The spin of six strongly repelling electrons on a seven-site cluster with 10 bonds

The seven sites have one orbital each, and the 10 bonds are 1–2–…–7, 1–5, 1–7, 3–7 and 4–7. The Hamiltonian is H = −Σ tᵢⱼhᵢⱼ + U Σ nᵢ↑nᵢ↓, where hᵢⱼ = Σσ (c†ᵢσ cⱼσ + h.c.) hops along a bond. The hopping tᵢⱼ is 0.5 on 1–2, and 1 on the other bonds.

This finite Hubbard model holds six electrons, and E(S) is its lowest energy with total spin S. Which spin does the ground state have at large U, and from which U on can that be proved?

Each U that suffices for the proof is rounded up, as are bounds marked ≤. Ratios come from the printed numbers.

The one-electron levels are −2.90001, −1.05595, −0.36638, 0, 0.22229, 1.61071 and 2.48935. The fully polarized state fills the lowest six, for an energy of −2.4893 at any U. There is one hole, and the product of the matrix elements −t is negative around the loop through sites 3, 4 and 7, so Nagaoka's sign condition fails. Let T be the hopping, P project on states with no doubly occupied site, and Q = 1 − P. At U = ∞ only PTP is left.

S | multiplets in P | in Q | lowest of T | lowest of PTP
0 | 35 | 455 | −8.6447 | −2.70020
1 | 63 | 525 | −8.2783 | −2.80264
2 | 35 | 105 | −7.0001 | −2.81492
3 | 7 | 0 | −2.4893 | −2.48935

The quintet wins at U = ∞, and since that state feels no repulsion, its energy E* ≈ −2.81492 is an upper bound at every U. For another spin, let γ be the height of PTP above E*, and κ the depth of T below E*, so that Q(H − E*)Q ≥ U − κ. With B = QTP, the Schur complement shows that this spin lies above E* once U > κ + ‖B(PTP − E*)⁻¹B†‖, and more crudely once U > κ + ‖B‖²/γ. For S = 1 the crude value is about 5.4634 + 19.635/0.01228. Keeping all of QHQ gives the exact U at which the spin passes E*. Each value is rounded up and verified (0.2 s in all), and covers every larger U. S = 3 has no states in Q, and stays above E*.

S | κ | γ | ‖B‖² | U that suffices: crude | with the resolvent | with all of QHQ
0 | 5.8298 | 0.11472 | 22.086 | 199 | 118 | 111
1 | 5.4634 | 0.01228 | 19.635 | 1605 | 796 | 790

So the ground state is a quintet for every U ≥ 790. The crude test asks for 2.0 times that, and the resolvent for 1.01 times. The quintet's own energy is lower at finite U, and an upper bound found at one U holds for all smaller U. Using it in place of E* extends the proof a step at a time.

from U | E(2) ≤ | first other spin to reach it | proved down to U
790 | −2.8277 | 1 | 388
388 | −2.8411 | 1 | 254
254 | −2.8549 | 1 | 188
188 | −2.8691 | 1 | 148
148 | −2.8839 | 1 | 122
122 | −2.8987 | 1 | 103
103 | −2.9143 | 1 | 88.8
88.8 | −2.9304 | 1 | 77.9

Together these prove S = 2 for all U ≥ 77.9, where we stop. Uncertified values of E(S) − E*, for the spins that depend on U, are:

U | S = 0 | S = 1 | S = 2
10 | −1.209 | −1.199 | −1.018
20 | −0.531 | −0.535 | −0.520
50 | −0.139 | −0.189 | −0.207
100 | −0.012 | −0.087 | −0.102
200 | 0.051 | −0.037 | −0.051
500 | 0.089 | −0.007 | −0.020
1000 | 0.102 | 0.003 | −0.010

Other electron numbers N < 7 go the same way.

N | E* | other S | κ | γ | ‖B‖² | U with the resolvent | with all of QHQ
2 | −4.7705 (S = 0) | 1 | −0.8145 | 0.8145 | 0.00 | 0 | 0
3 | −5.2111 (S = 1/2) | 3/2 | −0.8888 | 0.8888 | 0.00 | 0 | 0
4 | −5.0003 (S = 1) | 0 | 2.9116 | 0.1792 | 18.23 | 55.1 | 49.5
4 | the same | 2 | −0.6780 | 0.6780 | 0.00 | 0 | 0
5 | −4.1589 (S = 3/2) | 1/2 | 4.1194 | 0.0182 | 19.36 | 608 | 602
5 | the same | 5/2 | −0.0589 | 0.0589 | 0.00 | 0 | 0